A dilute three-dimensional Bose gas with a hard core and four repulsive steps

Spinless bosons fill space, with ħ = mass = 1 and a pair potential v(r) that is infinite for r < 0.2, 25 up to r = 0.5, 9 up to r = 0.6, 4 up to r = 0.8, 0.25 up to r = 1 and 0 beyond. We bound the ground-state energy per particle, e, in the thermodynamic limit, at the densities n = 0.00005, n = 10⁻⁷, n = 2×10⁻¹² and n = 10⁻¹⁵.

Bounds on e are rounded outwards (lower ones down, upper ones up), and the gaps between them come from the printed numbers. Each k² is rounded down.

Solve ∇²f = vf outwards, with sinh(κr)/r and cosh(κr)/r, κ = √v: κ = 5 gives f′/f = 3.524 at r = 0.5, κ = 3 gives f′/f = 2.498 at r = 0.6, κ = 2 gives f′/f = 1.499 at r = 0.8 and κ = 0.5 gives f′/f = 0.80815 at r = 1. Matching 1 − a/r gives the scattering length a = 0.80815/1.80815 = 0.4469. Energies marked * are in units of the dilute limit, 2πna.

Dyson's lemma. If −∇²f + vf = k²f has f > 0 and f′ ≥ 0 up to R, then integrating along rays in the other particles' Voronoi cells gives H ≥ k²X/2, where X counts the particles with a neighbour within R. The others form a packing, so their share is at most √2/(nR³) (Hales), and e ≥ k²(1 − share)/2.

From above, take such an f with f′(b) just above 0, scaled to 1 from b on. Its product over pairs has e = (n/2)∫g(v − ½∇²ln f) (Jackson–Feenberg). The bracket is nonnegative, and as f ≤ 1 the pair distribution obeys g ≤ f²/(1 − h)², with h = n∫(1 − f²). So e ≤ e₂/(1 − h)², where e₂ = (n/2)∫(f′² + vf²).

Quantity | n = 0.00005 | n = 10⁻⁷ | n = 2×10⁻¹² | n = 10⁻¹⁵
na³ | 4.46×10⁻⁶ | 8.93×10⁻⁹ | 1.79×10⁻¹³ | 8.93×10⁻¹⁷
R | 38 | 310 | 12000 | 150000
k² | 0.0000249 | 4.51×10⁻⁸ | 7.76×10⁻¹³ | 3.97×10⁻¹⁶
packed share | 0.5155 | 0.475 | 0.409 | 0.419
e* ≥ | 0.0429 | 0.0421 | 0.0408 | 0.0410
b | 15 | 100 | 4000 | 50000
h | 0.01284 | 0.00113 | 0.0000360 | 2.81×10⁻⁶
e₂* | 1.03687 | 1.0054 | 1.00013 | 1.0000
e* ≤ | 1.0641 | 1.0077 | 1.0003 | 1.0001

Cells (Lieb–Yngvason). In Neumann cells of side ℓ, keep a share η of the kinetic energy, with gap Δ = ηπ²/(2ℓ²), and turn the rest into UX, with U = (1 − η)k²/2. In the constant state |0⟩ of p particles, let q be the chance that a pair is within R, and q₀ ≤ 1 its value without walls. Then ⟨X⟩ ≥ x = p(q/q₀)(1 − (1 − q₀)^(p−1)), and counting pairs gives ⟨X²⟩/⟨X⟩ ≤ w = min(p, p(p − 1)q[2 + (p − 2)(4q₀ + (p − 3)q)]/x). Since X ≥ X|0⟩⟨0|X/⟨X⟩, the cell's energy Eₚ is at least the smaller root of E² − (Δ + Uw)E + ΔUx, and E₁ = 0. If Eₚ ≥ μp − c up to a p at which Eₚ ≥ μp, superadditivity extends that to all p, and e ≥ μ − c/(nℓ³). The tables show a few p, and their x, w and Eₚ* use unrounded inputs.

n = 0.00005: ℓ = 39, R = 13, k² = 0.00065 and η = 0.41 give Δ* = 9.47, U* = 1.37 and q = 0.1033. Take μ* = 0.3411.
p | 2 | 6 | 9
x | 0.2066 | 2.276 | 4.438
w | 2.000 | 6.000 | 9.000
Eₚ* | 0.2231 | 1.863 | 3.071
Eₚ* − μ*p | −0.4591 | −0.1836 | 0.0011
The worst of all p ≤ 9 is p = 2, so e* ≥ 0.3411 − 0.4591/2.96595, which certifies 0.186.

n = 10⁻⁷: ℓ = 340, R = 84, k² = 0.00000228 and η = 0.21 give Δ* = 31.9, U* = 3.21 and q = 0.04705. Take μ* = 0.6552.
p | 2 | 4 | 11 | 18
x | 0.09409 | 0.5296 | 3.926 | 8.985
w | 2.000 | 2.771 | 10.10 | 18.00
Eₚ* | 0.2529 | 1.375 | 7.016 | 11.82
Eₚ* − μ*p | −1.0575 | −1.2458 | −0.1912 | 0.0264
The worst of all p ≤ 18 is p = 4, so e* ≥ 0.6552 − 1.2458/3.9304, which certifies 0.338.

n = 2×10⁻¹²: ℓ = 22000, R = 2200, k² = 1.25×10⁻¹⁰ and η = 0.11 give Δ* = 200, U* = 9.90 and q = 0.003733. Take μ* = 1.2606.
p | 2 | 10 | 21 | 42 | 63
x | 0.007467 | 0.3304 | 1.507 | 5.918 | 12.87
w | 2.000 | 2.383 | 3.740 | 9.227 | 18.91
Eₚ* | 0.067297 | 2.9661 | 13.343 | 48.193 | 83.975
Eₚ* − μ*p | −2.453903 | −9.6399 | −13.1296 | −4.7522 | 4.5572
The worst of all p ≤ 63 is p = 21, so e* ≥ 1.2606 − 13.1296/21.296, which certifies 0.644.

n = 10⁻¹⁵: ℓ = 360000, R = 23000, k² = 1.1×10⁻¹³ and η = 0.057 give Δ* = 773, U* = 18.5 and q = 0.001016. Take μ* = 1.577.
p | 2 | 23 | 47 | 113 | 178
x | 0.002031 | 0.5080 | 2.142 | 12.10 | 29.11
w | 2.000 | 2.547 | 4.312 | 15.81 | 37.43
Eₚ* | 0.03580 | 8.941 | 37.52 | 199.7 | 385.0
Eₚ* − μ*p | −3.1182 | −27.33 | −36.599 | 21.499 | 104.294
The worst of all p ≤ 178 is p = 47, so e* ≥ 1.577 − 36.599/46.656, which certifies 0.792.

Result | n = 0.00005 | n = 10⁻⁷ | n = 2×10⁻¹² | n = 10⁻¹⁵
e* ≥, cells reoptimized for Temple's Ux(Δ − Uw)/(Δ − Ux) | 0.164 | 0.306 | 0.636 | 0.790
best gap/upper bound | 83% | 66% | 36% | 21%